A lower bound from overlapping impurity models for an acyclic C₁₄H₁₆ non-Kekulé diradical in the Hubbard model

The molecule is C₁₄H₁₆, with the SMILES [CH2]C(=C)C(=CC=C)C=C(C=C)C([CH2])=C. Its 14 carbons, numbered in that order, have one π orbital each, and the 13 bonds are 1–2–3, 4–5–6–7, 8–9–10–11, 12–13, 2–4, 4–8, 9–12 and 12–14. The Hamiltonian is H = −t Σ hᵢⱼ + U Σ nᵢ↑nᵢ↓, where hᵢⱼ = Σσ (c†ᵢσ cⱼσ + h.c.) hops along a bond. Here t = 1 and U = 2, so energies are in units of t.

We bound E₀, the lowest energy of this finite lattice model with 14 π electrons, by writing H as small impurity models plus free electrons.

Bounds are rounded outwards (lower ones down, upper ones up). Gaps and their percentages come from the printed numbers.

The Hückel levels are ±2.229, ±1.917, ±1.414, ±1.216, ±0.885, ±0.308 and 0 (twice), so 14 free electrons leave an open shell, with two in the two orbitals at 0. The best determinant found, with Sᶻ = 1, gives −9.789 and a matrix-product state of bond dimension 320 gives E₀ ≤ −10.584. The difference, 0.795, serves as the correlation energy.

Let P be the spin-summed density matrix of free electrons at a temperature τ. For τ = 0.5, the best of seven tried for single atoms, the chemical potential is 0.00 and the occupations, each rounded from its full value, are 1.98, 1.96, 1.89, 1.84, 1.71, 1.30, 1.00 (×2), 0.70, 0.29, 0.16, 0.11, 0.04 and 0.02. In P, atom i is tied to just one other orbital, its bath fᵢ ∝ Σ Pᵢⱼcⱼ over j ≠ i. Since 2n↑n↓ = (n − 1)² + (n − 1), we take from H, for each atom, the two-orbital piece (nᵢ − 1)² − vΣσ(c†ᵢσfᵢσ + h.c.), with fᵢ normalized. What remains has no interaction, and the lowest energies of all the parts add up to a lower bound, although the fᵢ overlap. A piece's lowest energy is 0.5 − √(0.25 + 4v²). Below, fᵢ is row i of 100P, rounded and without its smallest entries, for the first of the equivalent atoms; v is tuned; and the slack is the piece's mean in the symmetry-averaged trial state less its bound.

atoms | fᵢ ∝ | v | energy ≥ | slack
1, 3 | 57c₂ − 8c₅ − 8c₈ | 0.24 | −0.1932 | 0.106
2 | 57c₁ + 57c₃ + 41c₄ − 6c₆ − 5c₉ | 0.98 | −1.5228 | 0.078
4 | 52c₈ + 51c₅ + 41c₂ − 10c₇ − 7c₁₀ − 5c₁₂ | 0.51 | −0.6360 | 0.092
5 | 55c₆ + 51c₄ − 8c₁ − 8c₃ − 8c₉ | 0.43 | −0.4948 | 0.111
6 | 65c₇ + 55c₅ − 8c₈ − 6c₂ | 0.64 | −0.8742 | 0.052
7 | 65c₆ − 10c₄ | 0.38 | −0.4098 | 0.072
8 | 52c₄ + 52c₉ − 10c₁₁ − 8c₁ − 8c₃ − 8c₆ − 8c₁₃ − 8c₁₄ | 0.48 | −0.5825 | 0.084
9 | 52c₈ + 49c₁₀ + 41c₁₂ − 8c₅ − 5c₂ | 0.47 | −0.5648 | 0.108
10 | 67c₁₁ + 49c₉ − 7c₄ − 7c₁₃ − 7c₁₄ | 0.7 | −0.9867 | 0.052
11 | 67c₁₀ − 10c₈ − 7c₁₂ | 0.32 | −0.3122 | 0.057
12 | 57c₁₃ + 57c₁₄ + 41c₉ − 7c₁₁ − 5c₄ | 1.04 | −1.6393 | 0.081
13, 14 | 57c₁₂ − 8c₈ − 7c₁₀ | 0.24 | −0.1932 | 0.107

The 14 pieces add up to at least −8.7959. H's one-body matrix less theirs has eigenvalues e = ±0.896, ±0.474, ±0.156, ±0.037, ±0.018, ±0.001 and 0 (twice), and the remainder is Σ e(n − 1) over those orbitals. With 14 electrons Σ e(n − 1) is at least −3.165, so E₀ ≥ −3.165 − 8.7959 = −11.9609. The 14 pieces' slacks add up to 1.213, which is 88% of the 1.3769 between this and the upper bound.

With P unrounded, τ sets how far the baths reach. A piece can also be a bond with its baths (orthogonalized to it and each other), any one-body terms and tuned shares of U. Each bound is found and verified in about 0.2 s for atoms and 0.8 s for bonds, and gaps are shares of the correlation energy.

τ | neighbours' share of Σ Pᵢⱼ², i ≠ j | E₀ ≥ from 14 atoms | gap | E₀ ≥ from 13 bonds | gap
0.1 | 88% | −12.497 | 241% | −11.015 | 54%
0.2 | 92% | −12.185 | 201% | −11.035 | 57%
0.3 | 94% | −12.001 | 178% | −11.027 | 56%
0.5 | 97% | −11.959 | 173% | −10.968 | 48%
0.7 | 99% | −12.059 | 186% | −10.957 | 47%
1 | 99% | −12.206 | 204% | −10.990 | 51%
2 | >99.9% | −12.399 | 228% | −11.107 | 66%

At τ = 0.7, the 16 connected triples with their baths (up to six orbitals, 30 s) give E₀ ≥ −10.753, a gap of 21%. Without baths, the bounds and gaps are −15.938 (673%) for atoms, −14.012 (431%) for bonds, −12.295 (215%) for triples and −11.209 (79%) for connected sets of four. At best, −10.753 ≤ E₀ ≤ −10.584. At other U, the best of those temperatures give:

U | best determinant | E₀ ≤ | τ | E₀ ≥ from atoms | gap | τ | E₀ ≥ from bonds | gap
0.5 | −14.320 | −14.385 | 0.1 | −14.709 | 498% | 0.1 | −14.439 | 83%
1 | −12.725 | −12.976 | 0.2 | −13.694 | 286% | 0.1 | −13.123 | 59%
4 | −6.012 | −7.282 | 1 | −9.232 | 154% | 1 | −7.809 | 41%
8 | −3.187 | −4.181 | 2 | −5.881 | 171% | 2 | −4.627 | 45%